⁴⁹Cr in the s1/2–d3/2–f7/2 shell model with a contact force, spin 11/2

⁴⁹Cr is modelled as ten protons and eleven neutrons outside an inert ²⁸Si core, in the finite basis of the orbits 1s1/2, 0d3/2 and 0f7/2 at ε = 0, 1.3 and 3.6 MeV. They interact only through the contact force −C b³ δ(r₁ − r₂), for oscillator orbitals of length b, with C = 80 MeV for pairs of isospin 0 and 60 MeV for isospin 1. Bound E, the lowest of the 4,067 levels with spin I = 11/2 and either parity.

After allowing for any numerical error, bounds are rounded outwards (lower ones down, upper ones up). Gaps come from the printed numbers.

Some diagonal elements of the interaction V, in MeV:
d3/2–d3/2, J = 0…3: −2.00, −1.60, −0.40, −1.60
d3/2–f7/2, J = 2…5: −3.59, −1.20, −0.80, −1.52 (T = 0) and 0, −0.30, 0, −0.95 (T = 1)
f7/2–f7/2, J = 0…7: −2.92, −2.04, −0.69, −0.96, −0.34, −0.91, −0.17, −1.59
Between J = 0 pairs in s1/2, d3/2, f7/2, V ≈ [−2.44, −0.84, −1.07; −0.84, −2.00, −2.22; −1.07, −2.22, −2.92].

Average over all determinants of protons (s1/2)² (d3/2)⁴ (f7/2)⁴, neutrons (s1/2)² (d3/2)⁴ (f7/2)⁵. Pair counts times means of the unrounded V, isospin 0 then 1, are 3·(−3.2540) + 3·(−2.4405) for s1/2–s1/2, 8·(−1.1905) + 24·(−0.2976) for s1/2–d3/2, 9·(−1.0715) + 27·(−0.2679) for s1/2–f7/2, 10·(−1.6000) + 18·(−0.6667) for d3/2–d3/2, 18·(−1.5715) + 54·(−0.3929) for d3/2–f7/2 and 11.25·(−1.2971) + 24.75·(−0.4169) for f7/2–f7/2. With Σε = 42.8, this centroid, taken without regard to spin, is −110.24.

H is the sum over 210 pairs of V + (ε₁ + ε₂)/20, whose lowest eigenvalues, with their (J, T), are at least −5.148 (0⁺, 1), −4.380 (1⁺, 0), −3.347 (2⁻, 0), −2.615 (1⁺, 0) and −1.818 (4⁻, 0). So E ≥ 210·(−5.148) ≥ −1081.08. By Sasaki's bound one pair state holds at most (21 − 1)/2 = 10 pairs, so filling the multiplets gives E ≥ 30·(−5.148) + 30·(−4.380) + 50·(−3.347) + 30·(−2.615) + 70·(−1.818) ≥ −658.90.

Minimizing ⟨H⟩ over two-body density matrices that obey necessary conditions gives a lower bound. Coupled to good angular momentum, the matrix has 47 entries, with ⟨I²⟩ = 143/4 (which fixes the spin only on average) and ⟨T²⟩ ≥ 3/4. D, Q and G require ⟨O†O⟩ ≥ 0 for O = aa, a†a† and a†a, and T1 and T2 require ⟨O†O + OO†⟩ ≥ 0 for a†a†a† and a†a†a, in blocks labelled by the rank, parity and isospin of O. Where a row's optimum clearly violates a block not yet imposed, one is named.
conditions | blocks, largest size | E ≥ | gap | violated eigenvalue | time
D | 18, 4 | −803.07 | 10074% | G(1⁺, 0): −31 | 30 ms
DQ | 36, 4 | −166.06 | 720% | G(1⁺, 0): −1.2 | 40 ms
DG | 42, 5 | −128.72 | 171% | Q(3⁻, 0): −0.31 | 60 ms
DQG | 60, 5 | −124.55 | 110% | T2(3/2⁻, 1/2): −0.23 | 80 ms
+T1 | 93, 13 | −124.55 | 110% | T2(3/2⁻, 1/2): −0.23 | 0.1 s
+T2 | 132, 38 | −120.99 | 58% | – | 0.5 s
From above, diagonalization in the better parity sector (7,772 states, 3 s) gives −117.05. So −120.99 ≤ E ≤ −117.05 MeV, with the lower bound from the +T2 row, whose own certificate isn't printed. Gaps to that upper bound are shares of 6.81 MeV, the trial state's gain below the centroid.

In the trial state, the DQG certificate's squares make up its gap of 7.50 MeV (G 82%, Q 18%). Of its 24 G blocks, these matter most. Listed, from unrounded values, are the lowest eigenvalue at the DQ optimum, the MeV lost if the block is dropped, its squares' value in the trial state, and the main transitions in its leading square.
block | eigenvalue | loss | value | transitions
(3⁺, 0) | −0.99 | 4.1 | 1.25 | 99% f7/2→f7/2
(1⁺, 1) | −0.70 | 2.1 | 1.52 | 37% f7/2→f7/2, 34% d3/2→d3/2, 16% d3/2→s1/2
(5⁺, 0) | −0.44 | 1.8 | 1.51 | 100% f7/2→f7/2
(1⁺, 0) | −1.20 | 1.2 | 0.16 | 99% d3/2→d3/2
(3⁻, 0) | −0.77 | 1.1 | 0.56 | 76% f7/2→s1/2, 13% s1/2→f7/2, 8% f7/2→d3/2
(2⁻, 1) | −0.08 | 0.54 | 0.84 | 84% f7/2→d3/2, 16% d3/2→f7/2
(5⁻, 0) | −0.70 | 0.086 | 0.11 | 73% f7/2→d3/2, 27% d3/2→f7/2
(2⁻, 0) | −0.70 | 0.078 | 0.10 | 83% f7/2→d3/2, 17% d3/2→f7/2

The orbits' occupations (uncertified), and the number of pairs in the fullest J = 0 isotriplet:
optimum | s1/2 | d3/2 | f7/2 | pairs
DQ | 3.04 | 6.41 | 11.54 | 15.05
DQG | 3.80 | 7.08 | 10.13 | 3.95
+T1 | 3.80 | 7.08 | 10.13 | 3.95
+T2 | 3.90 | 7.30 | 9.80 | 3.64
diagonalization | 3.95 | 7.66 | 9.39 | 3.11

With ⟨H⟩ ≤ −117.04 (just above the upper bound) added, the last rung proves that the lowest state has, on average, 2.75 to 4.00 nucleons in s1/2, 5.64 to 8.00 in d3/2 and 8.99 to 11.56 in f7/2.